One electron on the bare nuclei of C₂H₉NSi (SMILES CNC[SiH3])

The 13 nuclei of C₂H₉NSi are fixed by this idealized Z-matrix, in bohr and degrees:
C1
N2 C1 2.75
C3 N2 2.8 C1 111
Si4 C3 3.55 N2 112 C1 −175
H5 C1 2.05 N2 111 C3 60
H6 C1 2.05 N2 111 C3 −60
H7 C1 2.05 N2 109 C3 180
H8 N2 1.95 C1 109 H5 180
H9 C3 2.05 N2 110 C1 −55
H10 C3 2.05 N2 110 C1 60
H11 Si4 2.8 C3 110 N2 −60
H12 Si4 2.8 C3 112 N2 65
H13 Si4 2.8 C3 110 N2 −175
One nonrelativistic electron in ℝ³ has H = −½Δ − Σ Zᵢ/rᵢ in atomic units. We enclose the deepest levels of this ion, C₂H₉NSi⁴¹⁺.

Bounds are rounded outwards (lower ones down, upper ones up). Percentages come from the printed numbers.

Near a nucleus Z, the other 12 attract by Φ + U₁ + U₂ + …, where the multipole Uₗ has the angular mean square (Mₗrˡ)²/(2l+1), so M₁ is the field. Its 1s level should be near e = −Z²/2 − Φ. Distances are shown rounded, but all sums use them unrounded.
N2: Φ = 6/2.75 + 6/2.8 + 14/5.28 + 2×1/3.98 + 1/3.93 + 1/1.95 + 2×1/3.996 + 1/6.14 + 1/6.30 + 1/7.63 ≈ 9.199, so e ≈ −33.699. The fields, 0.79 from C1, 0.77 from C3, 0.50 from Si4, 0.26 from H8 and 8 more, combine to M₁ = 1.00; M₂ = 0.385 and M₃ = 0.215.
Si4: Φ = 6/7.77 + 7/5.28 + 6/3.55 + 1/8.32 + 1/8.44 + 1/9.21 + 1/5.64 + 1/4.61 + 1/4.71 + 3×1/2.8 ≈ 5.813, so e ≈ −103.813. The fields, 0.48 from C3, 0.25 from N2, 0.13 from H11, 0.13 from H12 and 8 more, combine to M₁ = 0.813; M₂ = 0.158 and M₃ = 0.072.

Cutting space into disjoint balls and their exterior, with Neumann conditions, lowers every level. For a nucleus alone in a ball of radius d, the slopes of hydrogen's regular s and p solutions at Zd give floors, in units of Z²: Si (d = 1) has its first two levels above −0.501×196 and −0.127×196; N (d = 0.8) has its first two levels above −0.503×49 and −0.181×49; C (d = 0.7) has no level under −0.522×36; H (d = 0.6) has no level under −2.557. In Si4's ball the others attract by at most Σ Z/(distance − 1) ≈ 6/6.77 + 7/4.28 + 6/2.55 + 1/7.32 + 1/7.44 + 1/8.21 + 1/4.64 + 1/3.61 + 1/3.71 + 3×1/1.8, which rounds up to 7.7. The exterior's potential is harmonic, so it is lowest on some ball's surface. For each ball, here are that attraction, the floors under its first two levels, and the floor under the potential on its surface.
ball | others | first | second | surface
C1 | 10.4 | −29.2 | – | −19.0
N2 | 12.2 | −36.9 | −21.1 | −21.0
C3 | 12.9 | −31.7 | – | −21.5
Si4 | 7.7 | −105.9 | −32.6 | −21.7
H8 (the worst H) | 13.3 | −15.9 | – | −15.0
So at most 2 levels lie under ρ = −32.6, set by Si4's second level, and the ground energy is at least −105.9, against −882 for the united atom. The balls tried give no ρ a full hartree above the 1s levels of C, so those aren't enclosed.

With that count, Temple's lower bound lies about σ²/(−32.6 − e) under the energy of a trial function with variance σ². A plain 1s has σ² ≈ M₁²/Z² + 9M₂²/2Z⁴ + 45M₃²/Z⁶. The factor 1 + Σ Uₗ(1/(lZ²) + r/((l+1)Z)), over l ≤ L, cancels those multipoles and gains about 9M₁²/4Z⁴ + 15M₂²/2Z⁶ + 525M₃²/8Z⁸.
N2: σ² ≈ 1.00²/49 + 0.385²/534 + 0.215²/2614 ≈ 0.021, and with every remainder bounded it is at most 0.021, costing 0.021/1.10 = 0.019. Polarizing gains 0.00094 + 9.4×10⁻⁶ + 5.3×10⁻⁷, and leaves σ² ≤ 0.00031, 3.1×10⁻⁵, 9.2×10⁻⁶ for L = 1, 2, 3.
Si4: σ² ≈ 0.813²/196 + 0.158²/8537 + 0.072²/167323 ≈ 0.0034, and with every remainder bounded it is at most 0.0034, costing 0.0034/71.2 = 4.8×10⁻⁵. Polarizing gains 3.9×10⁻⁵ + 2.5×10⁻⁸ + 2.3×10⁻¹⁰, and leaves σ² ≤ 3.3×10⁻⁶, 4.4×10⁻⁸, 1.1×10⁻⁸ for L = 1, 2, 3.

Lehmann's method treats the 2 functions together: if (H−λ)(H−ρ) is negative on the span of m of them, m levels lie between λ and ρ. Terms between sites are bounded by Cauchy–Schwarz. This and Ritz's upper bounds take 0.2 s of interval arithmetic. The table has each level's enclosure without polarization, its widths before rounding as L grows, and the best enclosure.
level | near | L=0 | widths at L=1, 2, 3 | best | width/Φ
1 | Si4 | [−103.812590, −103.812542] | 5×10⁻⁸, 6×10⁻¹⁰, 1×10⁻¹⁰ | [−103.812580845, −103.812580843] | 3×10⁻⁸%
2 | N2 | [−33.719, −33.699] | 0.0003, 3×10⁻⁵, 7×10⁻⁶ | [−33.700257, −33.700249] | 9×10⁻⁵%

To more digits N2's e is in [−33.6992940, −33.6992939], so level 2 lies between 0.000955 and 0.000964 below it. The balls' −105.9 was 2.0% too low.